The saturation field of the Hubbard model on the stub chain

Spin-½ electrons move on an infinite one-dimensional lattice with sites A, B and C in each cell. Each cell's bonds, with the far end's cell offset in brackets, are of two types:
  α (backbone): A–B, B–A(1), with t = 1
  β (stubs): A–C, with t = 0.5
Coordination numbers are 3 for A, 2 for B, and 1 for C.

  H = −Σ_bonds t T_ij + Σ_sites (U/2) q_i²,

with T_ij = Σ_σ (c†_iσ c_jσ + h.c.) and q_i = n_i − 1. Here U = 4. There is n = 1 electron per site. A field adds −ω times the total Sᶻ. What is the least ω = ω_c at which the state with all spins up is a ground state?

Bounds are rounded outwards (lower ones down, upper ones up), and Lanczos's values of Δ up. Percentages come from the printed bounds.

A lower bound on ω_c. The polarized state cannot hop, and is an eigenstate of H with energy 0 per site. If one flipped spin changes H by Δ, a dilute gas of them wins for ω < −Δ. Apply S⁻_A − S⁻_B, summed over the cells R with phase exp(ikR) at k = 0. Lanczos's recursion from this state has the diagonal elements 0, 4, 2336/587, ≈3.9424, ≈3.9348 and squared couplings 8.25, 587/132, ≈4.2754, ≈4.3862. Numbers marked ≈ are rounded from exact fractions, which the later steps use. Two vectors give Δ = 2 − √(4 + 8.25) ≤ −1.5000, and further ones −1.6840, −1.7139 and −1.7195.
A larger basis has every configuration, up to translation, that H reaches in a few steps from a flip within one site. With 107 of them, the lowest Δ is about −1.721 at k = 0, −1.697 at π/6, −1.626 at π/3, −1.512 at π/2, −1.361 at 2π/3, −1.181 at 5π/6 and −1.026 at π. At k = 0 the proved bounds are:
steps | configurations | ω_c is at least
1 | 9 | 1.5035
2 | 17 | 1.6864
3 | 25 | 1.7149
4 | 35 | 1.7198
6 | 53 | 1.7208
9 | 79 | 1.7209
Going on to 107 configurations adds nothing at this precision.
The flip can also fall apart. A hole at k = 0 changes H by at most −0.0615, and a distant down electron at k = 0 by at most −0.0615, so ω_c ≥ 0.123, which is no better.

An upper bound. Spread the terms of one cell of H − ωSᶻ over equivalent places in a cluster operator h, or in several (I, II, …). The whole is then a positive sum of symmetric copies of these, so if all spins up is lowest in each, it is an exact ground state. The table has the least ω for which this was proved, with each type of term's total shared equally and with the shares optimized. In equal sharing, each of several clusters counts once for every symmetric copy that it has per cell. Sites are named by position, so B1 is site B of cell 1.
row | sites | bonds | equal weights | optimized | excess over 1.7209 | seconds
(a) | A0 B0; A0 C0 | 1α; 1β | 3.292 | 2.553 | 48% | <0.1
(b) | A0 B0 C0 | 1α 1β | 2.529 | 2.529 | 47% | <0.1
(c) | B0 A1 B1 C1 | 2α 1β | 2.128 | 2.128 | 24% | <0.1
(d) | A0 B0 A1 B1 C1 | 3α 1β | 2.387 | 1.874 | 8.9% | 0.1
(e) | A0 B0 A1 B1 C1 A2 | 4α 1β | 2.319 | 1.793 | 4.2% | 0.4
(f) | A0 B0 A1 B1 C1 A2 B2 | 5α 1β | 2.268 | 1.760 | 2.3% | 3
(g) | B0 A1 B1 C1 A2 B2 C2 | 4α 2β | 2.160 | 1.792 | 4.1% | 2

Row (a), with sites numbered from 1 as listed, has bonds α 12 in I and β 12 in II. At ω = 2.56, take
  h on I = −2 T_12 + 2.003 q_1² + 2 q_2² − 2.399 Sᶻ_1 − 2.56 Sᶻ_2.
  h on II = −0.5 T_12 − 0.003 q_1² + 2 q_2² − 0.161 Sᶻ_1 − 2.56 Sᶻ_2.
All spins up has −2.4795 and −1.3605. With Sᶻ lower by ½, 1, 3/2, … the lowest levels exceed that by about 1.24, 0.006, 3.72, 4.96 on I; 0.001, 0.003, 2.40, 2.72 on II. So ω_c ≤ 2.56. The table's 2.553 has a separate certificate, not shown, with less rounded coefficients.

Row (b) has bonds α 12, β 13. At ω = 2.53, take
  h = −2 T_12 − 0.5 T_13 + 2 q_1² + 2 q_2² + 2 q_3² − 2.53 Sᶻ_1 − 2.53 Sᶻ_2 − 2.53 Sᶻ_3.
All spins up has −3.795. The levels exceed that by about 1.20, 0.002, 3.00, 2.53, 6.26, 7.59. So ω_c ≤ 2.53. The table's 2.529 has a separate certificate.

Row (d) has bonds α 12 23 34, β 35. At ω = 1.88, take
  h = −0.387 T_12 − 1.002 T_23 − 0.611 T_34 − 0.5 T_35 − 0.09 q_1² + 2.09 q_3² + 1.672 q_2² + 0.328 q_4² + 2 q_5² − 0.345 Sᶻ_1 − 1.535 Sᶻ_3 − 1.305 Sᶻ_2 − 0.575 Sᶻ_4 − 1.88 Sᶻ_5.
All spins up has −2.82. The levels exceed that by about 0.002, 0.003, 0.09, 0.25, 0.84, 1.19, 2.66, 3.02, 5.11, 5.64. So ω_c ≤ 1.88. The table's 1.874 has a separate certificate.

Row (e) has bonds α 12 23 34 46, β 35. At ω = 1.8, take
  h = −0.527(T_12 + T_46)/2 − 1.473(T_23 + T_34)/2 − 0.5 T_35 + 0.042(q_1² + q_6²)/2 + 1.958 q_3² + 2(q_2² + q_4²)/2 + 2 q_5² − 0.453(Sᶻ_1 + Sᶻ_6)/2 − 1.347 Sᶻ_3 − 1.8(Sᶻ_2 + Sᶻ_4)/2 − 1.8 Sᶻ_5.
All spins up has −2.7. The levels exceed that by about 0.06, 0.003, 0.07, 0.10, 0.32, 0.43, 1.18, 1.41, 2.90, 3.12, 5.00, 5.40. So ω_c ≤ 1.8. The table's 1.793 has a separate certificate.

Row (f) is best, and equal weights reach only 2.128. Result: 1.7209 ≤ ω_c ≤ 1.76. So no larger complex can lie more than 0.0391 per flip below the best of the trial states. The upper bound comes from row (f), by a separate certificate that is not shown.